Weighted cluster bounds for the mass-imbalanced Hubbard model on the decorated diamond lattice at n = 1

Spin-½ electrons move on an infinite three-dimensional lattice with sites A, B, C, D, E and F in each cell. Each cell's bonds, with the far end's cell offset in brackets, are A–C, B–C, B–D, B–E, B–F, D–A(1,0,0), E–A(0,1,0), F–A(0,0,1). Coordination numbers are 4 for A and B, and 2 for C, D, E and F.

  H = Σ_bonds [−t↑ T↑_ij − t↓ T↓_ij] + Σ_sites (U/2) q_i²,

with T↑_ij = c†_i↑ c_j↑ + h.c., T↓_ij = c†_i↓ c_j↓ + h.c. and q_i = n_i − 1. Here t↑ = 1, t↓ = 0.5 and U = 16. There is n = 1 electron per site, with any magnetization, and e is the ground-state energy per site. How well do clusters of 2 to 8 sites bound e from below?

Bounds are rounded outwards (lower ones down, upper ones up), and levels are rounded down unless marked “about”. Unless stated otherwise, gaps and percentages come from the printed numbers.

Single bonds. Sharing each site's terms equally among its bonds writes H as a sum of two-site operators h.
  8 per cell (1 = A, 2 = C): h = −T↑_12 − 0.5 T↓_12 + 2 q_1² + 4 q_2². With N = 0 to 4 electrons the lowest levels are 6, 3 − √2 ≥ 1.5857, 3 − 1.5√5 ≥ −0.3542, 3 − √2 ≥ 1.5857 and 6.
The minima add, so e ≥ 8 × (−0.3542)/6 ≥ −0.4723.

Upper bounds come from trial states. Uncorrelated sites, filled at random so as to minimize just the on-site terms, have energy 0. A Hartree–Fock state (local spins up to 0.50, a net spin of 0.17 per site) gives e ≤ −0.1026. Separate rods holding 7/8 of the bonds, in matrix-product states of bond dimension 120, give e ≤ −0.0999. A gap is the distance from a lower bound to −0.1026, relative to the energy 0.1026 gained over the uncorrelated sites.

Anderson's clusters. Averaging a ground state over the lattice's symmetries keeps its energy and gives equivalent terms equal means. The equivalent sites are A ~ B and C ~ D ~ E ~ F. So if a cluster operator h has the same total coefficient, for each type of term, as one cell of H − μ Σ q_i, then 6e = ⟨h⟩, which is at least the lowest level λ of h over all sectors of particle number and Sᶻ. Each bound has its own best μ, and a cluster's means refer to a mixture of the lowest states of h with the right density. The table gives the lower bound on e when each total is shared equally, and when the shares are optimized. Sites are named by position, so B100 is site B of cell (1,0,0).
row | sites | shape | bonds | largest sector | equal weights | optimized | gap | seconds
(a) | B000 C000 D000 | path | 2 | 9 | −0.2751 | −0.2751 | 168% | <0.1
(b) | A000 B000 C000 | path | 2 | 9 | −0.2258 | −0.2258 | 120% | <0.1
(c) | B000 C000 D000 E000 | star | 3 | 36 | −0.2016 | −0.2016 | 96% | <0.1
(d) | A000 B000 C000 D000 | path | 3 | 36 | −0.2587 | −0.1913 | 86% | 0.1
(e) | B000 C000 D000 E000 F000 | star | 4 | 100 | −0.1610 | −0.1610 | 57% | <0.1
(f) | A000 B000 C000 D000 E000 F000 | tree | 5 | 400 | −0.2009 | −0.1320 | 29% | 0.6
(g) | A000 B000 C000 D000 E000 F000 A001 | tree | 6 | 1225 | −0.2087 | −0.1273 | 24% | 3
(h) | A000 B000 C000 D000 E000 F000 A001 A010 | tree | 7 | 4900 | −0.2061 | −0.1247 | 22% | 18
With equal weights (d), (f), (g) and (h) each lose to some smaller cluster. Optimized, (f) with 6 sites beats every equal-weight row.

Number the sites as listed, from 1. Row (d) has bonds 13 23 24. Its optimized weights, at μ = 0, round to
  h = −1.37 T↓_13 − 1.97 T↓_23 − 0.66 T↓_24 − 2.71 T↑_13 − 4.03 T↑_23 − 1.26 T↑_24 + 0.64 q_1² + 15.36 q_2² + 31.98 q_3² + 0.02 q_4².
With 0, 1, 2, … electrons the lowest levels are about 48.00, 14.88, −0.31, −1.05, −1.148, −1.05, −0.31, 14.88, 48.00. The proved minimum gives e ≥ −1.1476/6 ≥ −0.1913.

Row (f) has bonds 13 23 24 25 26. Its optimized weights, at μ = 0, round to
  h = −0.67 T↓_13 − 1.39 T↓_23 − 1.94(T↓_24 + T↓_25 + T↓_26)/3 − 1.72 T↑_13 − 2.92 T↑_23 − 3.36(T↑_24 + T↑_25 + T↑_26)/3 − 0.05 q_1² + 16.05 q_2² + 28.57 q_3² + 3.43(q_4² + q_5² + q_6²)/3.
The levels are about 48.00, 18.68, 2.74, 1.40, 0.30, −0.795, −0.792, −0.795, 0.30, 1.40, 2.74, 18.68, 48.00. The proved minimum gives e ≥ −0.7951/6 ≥ −0.1326. A separate certificate, not shown, has less rounded coefficients, and its own minimum over all particle numbers gives −0.1320.

Row (g) has bonds 13 23 24 25 26 67. In its certificate, at μ = 0, h is the sum over rows of the coefficient times the average of the operators.
operators | equal share | mean at equal shares (uncertified) | optimized coefficient, rounded
T↑_ij, total −8:
  T↑_13, T↑_67 | 1/3 | 0.27 | −1.76
  T↑_23, T↑_26 | 1/3 | 0.15 | −4.06
  T↑_24, T↑_25 | 1/3 | 0.21 | −2.18
T↓_ij, total −4:
  T↓_13, T↓_67 | 1/3 | 0.27 | −0.7
  T↓_23, T↓_26 | 1/3 | 0.11 | −2.09
  T↓_24, T↓_25 | 1/3 | 0.19 | −1.21
q_i² on A and B, total 16:
  q_1², q_7² | 2/3 | 0.02 | −0.04
  q_2² | 1/3 | 0.05 | 16.04
q_i² on C, D, E and F, total 32:
  q_3², q_6² | 1/2 | 0.03 | 30.48
  q_4², q_5² | 1/2 | 0.01 | 1.52
The levels are about 48.00, 29.37, 14.08, 0.85, −0.02, −0.759, −0.762, −0.764, −0.762, −0.759, −0.02, 0.85, 14.08, 29.37, 48.00. The proved minimum gives e ≥ −0.7636/6 ≥ −0.1273. Equal weights let ⟨T↓_13⟩ exceed ⟨T↓_23⟩ by 0.16, and the optimum brings both to about 0.11.

Reweighting (g) gains 0.0814, or 77% of its gap at equal weights. By the unrounded bounds of separate runs, reweighting only q_i² gives 56% of that gain, only T↓_ij gives 11%, only T↑_ij gives 9% and only q_i gives under 1%. Reweighting all but q_i² gives 12%, all but T↓_ij gives 96%, all but T↑_ij gives 91% and all but q_i gives over 99%.

The gap 0.0247 of (g) splits among the terms of H by the difference of their uncertified means:
term | coefficient per site | mean in the bound | in the best trial state | part of the gap
T↑_ij | −4/3 | 0.1340 | 0.1209 | 0.0175
T↓_ij | −2/3 | 0.1149 | 0.0632 | 0.0345
q_i² on A and B | 8/3 | 0.0249 | 0.0189 | −0.0160
q_i² on C, D, E and F | 16/3 | 0.0116 | 0.0095 | −0.0112
These approximate parts add up to 0.0248.

Result: −0.1247 ≤ e ≤ −0.1026, a gap of 22%. The lower bound comes from row (h), by a separate certificate that is not shown.